Bottom of the lowest band, from local energies, in a tetragonal lattice with space group P4₂mc

A particle in the infinite continuum has H = −∇² + V, where

V = 0.05 C₁ + 0.1 C₂ + 0.05 C₃
C₁ = cos x + cos y
C₂ = sin 2z
C₃ = cos x cos z − cos y cos z

The coordinates are the phases bᵢ·r of the cell's reciprocal basis, so ∇² = ∂x² + ∂y² + 0.25∂z², with energies in units of ħ²b₁²/2m. Reciprocal vectors G = (h, j, l) have integer entries, and |G|² = h² + j² + 0.25l². Bound the least energy E₀, which is measured from V's mean.

Bounds and percentage ranges are rounded outwards (lower limits down, upper ones up). Percentages come from the printed numbers.

Term by term V ≥ −(0.05×2 + 0.1×1 + 0.05×2) = −0.3, and subdividing the cell proves V ≥ v = −0.201. To improve on E₀ ≥ −0.201, write H = (∇ + ∇S)†·(∇ + ∇S) + ε, with S real and periodic. Here ε = V + ∇²S − |∇S|² is the local energy of exp(−S). The first term is nonnegative and annihilates exp(−S), so min ε ≤ E₀ ≤ max ε (Barta).

Build S from C₁, C₂ and C₃. Each symmetrized wave C below has −∇²C = tC, so its coefficient in ∇Cᵢ·∇Cⱼ is that in CᵢCⱼ times (tᵢ + tⱼ − t)/2.

wave | t | size at most
C₁ | 1 | 2
C₂ | 1 | 1
C₃ | 1.25 | 2
C₄ = cos 2z | 1 | 1
C₅ = cos x sin z − cos y sin z | 1.25 | 2
C₆ = cos x cos y | 2 | 1
C₇ = cos x sin 2z + cos y sin 2z | 2 | 2
C₈ = cos x cos y cos 2z | 3 | 1
C₉ = cos x sin 3z − cos y sin 3z | 3.25 | 2
C₁₀ = cos 2x + cos 2y | 4 | 2
C₁₁ = cos 4z | 4 | 1
C₁₂ = cos 2x cos z − cos 2y cos z | 4.25 | 2
C₁₃ = cos 2x cos 2z + cos 2y cos 2z | 5 | 2

C₁² = 1 + 2 C₆ + (1/2) C₁₀, so |∇C₁|² = 1 − (1/2) C₁₀
C₁C₂ = C₇, so ∇C₁·∇C₂ = 0
C₁C₃ = (1/2) C₁₂, so ∇C₁·∇C₃ = −(1/2) C₁₂
C₂² = 1/2 − (1/2) C₁₁, so |∇C₂|² = 1/2 + (1/2) C₁₁
C₂C₃ = (1/2) C₅ + (1/2) C₉, so ∇C₂·∇C₃ = (1/4) C₅ − (1/4) C₉
C₃² = 1/2 + (1/2) C₄ − C₆ − C₈ + (1/4) C₁₀ + (1/4) C₁₃, so |∇C₃|² = 5/8 + (3/8) C₄ − (1/4) C₆ + (1/4) C₈ − (3/16) C₁₀ − (5/16) C₁₃

For S = s₁C₁ + s₂C₂ + s₃C₃, ε has mean −s₁² − 0.5 s₂² − 0.625 s₃², and its terms include C₁ times 0.05 − s₁, C₂ times 0.1 − s₂ and C₃ times 0.05 − 1.25 s₃.

The coefficients 0.05, 0.1 and 0.04 would make ∇²S cancel V. Taking just that, S = 0.05 C₁ + 0.1 C₂ + 0.04 C₃ gives
ε = −0.0085 − 0.0006 C₄ − 0.002 C₅ + 0.0004 C₆ − 0.0004 C₈ + 0.002 C₉ + 0.00155 C₁₀ − 0.005 C₁₁ + 0.002 C₁₂ + 0.0005 C₁₃.
The waves add up to at most 0.022500 in size, so E₀ ≥ −0.03100.

Tuned for the true minimum, S = 0.049 C₁ + 0.094 C₂ + 0.039 C₃ gives
ε = −0.007769625 + 0.001 C₁ + 0.006 C₂ + 0.00125 C₃ − 0.000570375 C₄ − 0.001833 C₅ + 0.00038025 C₆ − 0.00038025 C₈ + 0.001833 C₉ + 0.0014856875 C₁₀ − 0.004418 C₁₁ + 0.001911 C₁₂ + 0.0004753125 C₁₃.
At (0, π, π/2), ε ≈ −0.01769, and subdivision proves −0.01865 ≤ ε ≤ 0.0081 everywhere.

Since min ε is concave in S, it can be maximized numerically, and then proved by subdivision. The listed waves join S in order of their terms' sizes in the last ε above. The shortfall is measured from the upper end of −0.008473 ≤ E₀ ≤ −0.008472, which Ritz's method and a Schur complement give in 743 fully symmetric functions (the ground state is positive, so it has that symmetry).

waves in S | rounded coefficients of C₁, C₂, C₃ | E₀ ≥ | relative shortfall | time
C₁, C₂ and C₃ | 0.050, 0.094, 0.040 | −0.01862 | 120% | 61 ms
+ C₁₁, C₁₂ | 0.049, 0.100, 0.039 | −0.01316 | 55% | 0.1 s
+ C₅, C₉, C₁₀ | 0.050, 0.100, 0.040 | −0.00975 | 15% | 0.2 s
+ C₄, C₆, C₇, C₈, C₁₃ | 0.050, 0.100, 0.040 | −0.00895 | 5.6% | 0.6 s
+ 13 more from the previous row's ε | 0.050, 0.100, 0.040 | −0.00867 | 2.3% | 0.9 s

Add one wave to C₁, C₂ and C₃ and optimize again, for six of the ten others. C₅ with a rounded coefficient of −0.00044 gives E₀ ≥ −0.01761 (removing 10% of the shortfall), C₉ with 0.00019 gives −0.01759 (10%), C₁₀ with −7.7×10⁻⁵ gives −0.01823 (3.8%), C₁₁ with −0.0014 gives −0.01362 (49%) and C₁₃ with 9.7×10⁻⁵ gives −0.01816 (4.5%). C₁₂ removes little or nothing.

Second-order perturbation theory gives −0.05²×1/1 − 0.1²×(1/2)/1 − 0.05²×(1/2)/1.25 ≈ −0.008500, which is provably too low, by 0.31% to 0.34% of |E₀|.